Delsarte–Yudin bounds for 35 axes on ℝP³ with the Yukawa repulsion exp(−6r)/r

N = 35 undirected axes in ℝ⁴ act as classical particles. Two at an angle θ have the distance r = sin θ. (As unit quaternions they are orientations of a rigid body, and θ is half the rotation angle.) The energy E sums exp(−6r)/r over all 595 pairs, and E₀ is its minimum.

Bounds are rounded outwards (lower ones down, upper ones up). Gaps come from the printed bounds.

Write exp(−6r)/r as f(t), with t = cos²θ. The zonal polynomials of ℝP³ are P₁ = (4t − 1)/3, P₂ = (16t² − 12t + 1)/5, P₃ = (64t³ − 80t² + 24t − 1)/7, P₄ = (256t⁴ − 448t³ + 240t² − 40t + 1)/9, … By the addition theorem, each structure factor S_k = 1 + (2/35) Σ_pairs P_k(t) is a sum of squares. For h = Σ c_k P_k,
E = 612.5 c₀ − 17.5 h(1) + Σ_pairs (f − h) + 17.5 Σ_(k≥1) c_k S_k,
so E₀ ≥ 612.5 c₀ − 17.5 h(1) if h ≤ f and c₁, c₂, … ≥ 0.

Where should h touch f? The uniform moments are ⟨t^j⟩ = 1/4, 1/8, 5/64, 7/128, … If S₁ to S_m vanished, a particle's 34 partners would have Σ t^j = 35⟨t^j⟩ − 1 = 31/4, 27/8, 111/64, 117/128, … up to j = m. Rule m, the Gauss or Radau quadrature for these sums, puts w partners at each root t of a polynomial. As f's derivatives are nonnegative, its Hermite interpolant there is an h ≤ f. Each has c_k ≥ 0, and proves E₀ ≥ 17.5 Σ w f. The last column is the rule's own 1 + Σ w P_(m+1)(t), which no real configuration can make negative. All entries are calculated from the unrounded t and w.
m | polynomial | t (w) | f(t) | lower bound | S_(m+1)
1 | 136t − 31 | 0.228 (34) | 0.005842 | 3.47 | −5.1
2 | t(62t − 27) | 0 (16.2), 0.435 (17.8) | 0.002479, 0.01467 | 5.270 | −2.4
3 | 80t² − 48t + 3 | 0.071 (22.35), 0.529 (11.65) | 0.003193, 0.02374 | 6.090 | 0
The rule for m = 4 is the same. Rule 3 has S₅ = 4.5, S₆ = −1.2, S₇ = 0.90, S₈ = 1.1, S₉ = 1.4.

For an explicit h of degree 3, round the nodes to 0.07, 0.07, 0.53, 0.53 (doubled where h is tangent). Calculated unrounded and shown to 6 decimals, f's divided differences are
order 0: 0.003183, 0.003183, 0.023852, 0.023852
order 1: 0.011613, 0.044933, 0.12975
order 2: 0.072433, 0.184386
order 3: 0.243376
h = 0.003183 + 0.011613(t − 0.07) + 0.072433(t − 0.07)² + 0.243376(t − 0.07)²(t − 0.53)
= 0.002093 + 0.020724t − 0.090629t² + 0.243376t³
= 0.014959 + 0.067238 P₁ + 0.066747 P₂ + 0.026619 P₃.
Here f − h = (t − 0.07)²(t − 0.53)² f⁽⁴⁾(ξ)/24 ≥ 0, h(1) = 0.17556 and E₀ ≥ 6.09.

Rule 3 violates S₆ ≥ 0. Linear programs go further, with h ≤ f proved in interval arithmetic.
degree | k > 3 held at S_k ≈ 0 | nearest shells t (w) with w ≥ 0.01, uncertified | lower bound | next S_k ≤ −0.002 (k ≤ 16) | seconds
6 | 6 | 0 (4.16), 0.094 (18.65), 0.536 (11.19) | 6.130 | S₇ = −0.30 | 0.05
7 | 6, 7 | 0.027 (9.38), 0.115 (13.59), 0.537 (11.04) | 6.140 | – | 0.06

The best of 1000 numerical descents has, numerically, 2 kinds of site (30 + 5), with t from 0 to 0.625. Its verified energy gives 6.140 ≤ E₀ ≤ 6.263. Relative to the upper bound, the gap is 45% at degree 1, 16% at 2, 2.8% at 3, 2.1% at 6 and 2.0% at 7.

Of the remaining gap of 0.123, Σ (f − h) supplies 73.0% (all shares are uncertified, and from unrounded values). Here the trial's pairs are assigned to the relaxed optimum's nearest shell in t:
r | partners, relaxed | partners, trial | share of gap
0.680 | 11.0 | 11.14 | 69.6%
0.941 | 13.6 | 13.71 | 2.8%
0.986 | 9.38 | 9.14 | 0.6%
The S_k supply 27.0%. Forbidding P_k at degree 7 adds the last column to the relative gap. A 0 means zero within the solvers' tolerance.
k | c_k | relaxed S_k | trial S_k | share of gap | loss
1 | 0.0662 | 0 | 0 | 0% | 71%
2 | 0.0644 | 0 | 5.4×10⁻⁵ | 0.1% | 39%
3 | 0.0253 | 0 | 0.028 | 10.1% | 14%
4 | 0 | 0.26 | 0.48 | 0% | 0
5 | 0 | 3.6 | 3.1 | 0% | 0
6 | 0.00422 | 0 | 0.18 | 10.7% | 0.80%
7 | 0.00219 | 0 | 0.20 | 6.1% | 0.16%

No slack term can exceed the gap, so a ground state has every r ≥ 0.4 (by interval bounds on the last f − h; the trial's least is 0.612) and S₁ ≤ 0.123/(17.5c₁) ≤ 0.11.